A Delsarte–Yudin test of the harmonic frame {0, 1, 3, 6, 10} modulo 18 as a ground state of 1/r on ℂP⁴

N = 18 pure states of a system with 5 levels act as classical particles. Unit vectors x and y have the distance r = √(1 − |⟨x,y⟩|²). The energy E sums 1/r over all 153 pairs, and E₀ is its minimum. The candidate is the states with amplitudes ω^(ja)/√5, where ω = exp(2πi/18), a runs over 0, 1, 3, 6, 10, and j = 0, …, 17.

Bounds are rounded outwards (lower ones down, upper ones up). Unlike other decimals, differences from a bound (also as percentages) use its printed value.

Among the a, the differences 1, 2, …, 9 modulo 18 occur 1, 1, 2, 1, 1, 1, 1, 1, 2 times. So |Σ ω^(ja)|² = 4, 4, 1, 4, 4, 7, 4, 4, 1 for j = 1, …, 9, and dividing by 25 gives the squared overlaps.

With t = |⟨x,y⟩|², a pair has f(t) = 1/(1 − t)^(1/2). The zonal polynomials of ℂP⁴ are P₁ = (5t − 1)/4, P₂ = (21t² − 12t + 1)/10, P₃ = (84t³ − 84t² + 21t − 1)/20, P₄ = (330t⁴ − 480t³ + 216t² − 32t + 1)/35, P₅ = (1287t⁵ − 2475t⁴ + 1650t³ − 450t² + 45t − 1)/56, … Decimals are calculated from unrounded values, and then rounded.
t | partners n | f | P₁ | P₂ | P₃ | P₄ | P₅
1/25 | 3 | 1.02062 | −1/5 | 173/3125 | −1129/78125 | 2791/2734375 | 0.0032035
4/25 | 12 | 1.09109 | −1/20 | −239/6250 | 8651/312500 | −3797/390625 | −0.00086900
7/25 | 2 | 1.17851 | 1/10 | −223/3125 | 1081/156250 | 36391/2734375 | −0.0081600
So E/N = ½ Σ n f = 9.25598. The candidate's structure factors S_k = 1 + Σ n P_k are S₁ = 0, S₂ = 1764/3125, S₃ = 101772/78125, S₄ = 0.91304, S₅ = 0.98286, so it's a 1-design. Any configuration's S_k are sums of squares, and for h = Σ c_k P_k,
2E/N = 18c₀ − h(1) + Σ n (f − h) + Σ_(k≥1) c_k S_k.
A bound needs h ≤ f and c₁, c₂, … ≥ 0.

Interpolating f at its own 1/25, 1/25, 4/25, 4/25, 7/25, 7/25 gives Newton coefficients 1.02062, 0.531573, 0.463884, 0.455038, 0.540174, 0.66497, and h = 1.1413 + 0.73638 P₁ + 0.568393 P₂ + 0.353352 P₃ + 0.144962 P₄ + 0.0289342 P₅. It proves E₀/N ≥ 8.7850, and misses the candidate by (c₂S₂ + c₃S₃ + c₄S₄ + c₅S₅)/2 ≈ 0.471.

With S₁ = 0 the 17 partners have the mean t = 13/85, so Jensen's inequality suggests a tangent there. At t = 13/85, f = 1.08653 and f′ = 0.641357, so the tangent is h = 1.11672 + 0.513085 P₁. The slack f − h = (t − 13/85)² f⁽²⁾(ξ)/2 is nonnegative, like every derivative of f. Hence E₀/N ≥ (18c₀ − h(1))/2 ≈ (18 × 1.11672 − 1.6298)/2, and
9.2355 ≤ E₀/N ≤ 9.2560.

These bounds differ by 0.0205, which is 4.5% of the 0.458 saved over random positions. Of the slack, 47.9% comes from t = 1/25, 0.8% from t = 4/25 and 51.3% from t = 7/25. The candidate is not a ground state: numerical descent reaches a verified E/N ≤ 9.2367, which is below the candidate's E/N by 0.0193, or 94% of the gap. So 9.2355 ≤ E₀/N ≤ 9.2367.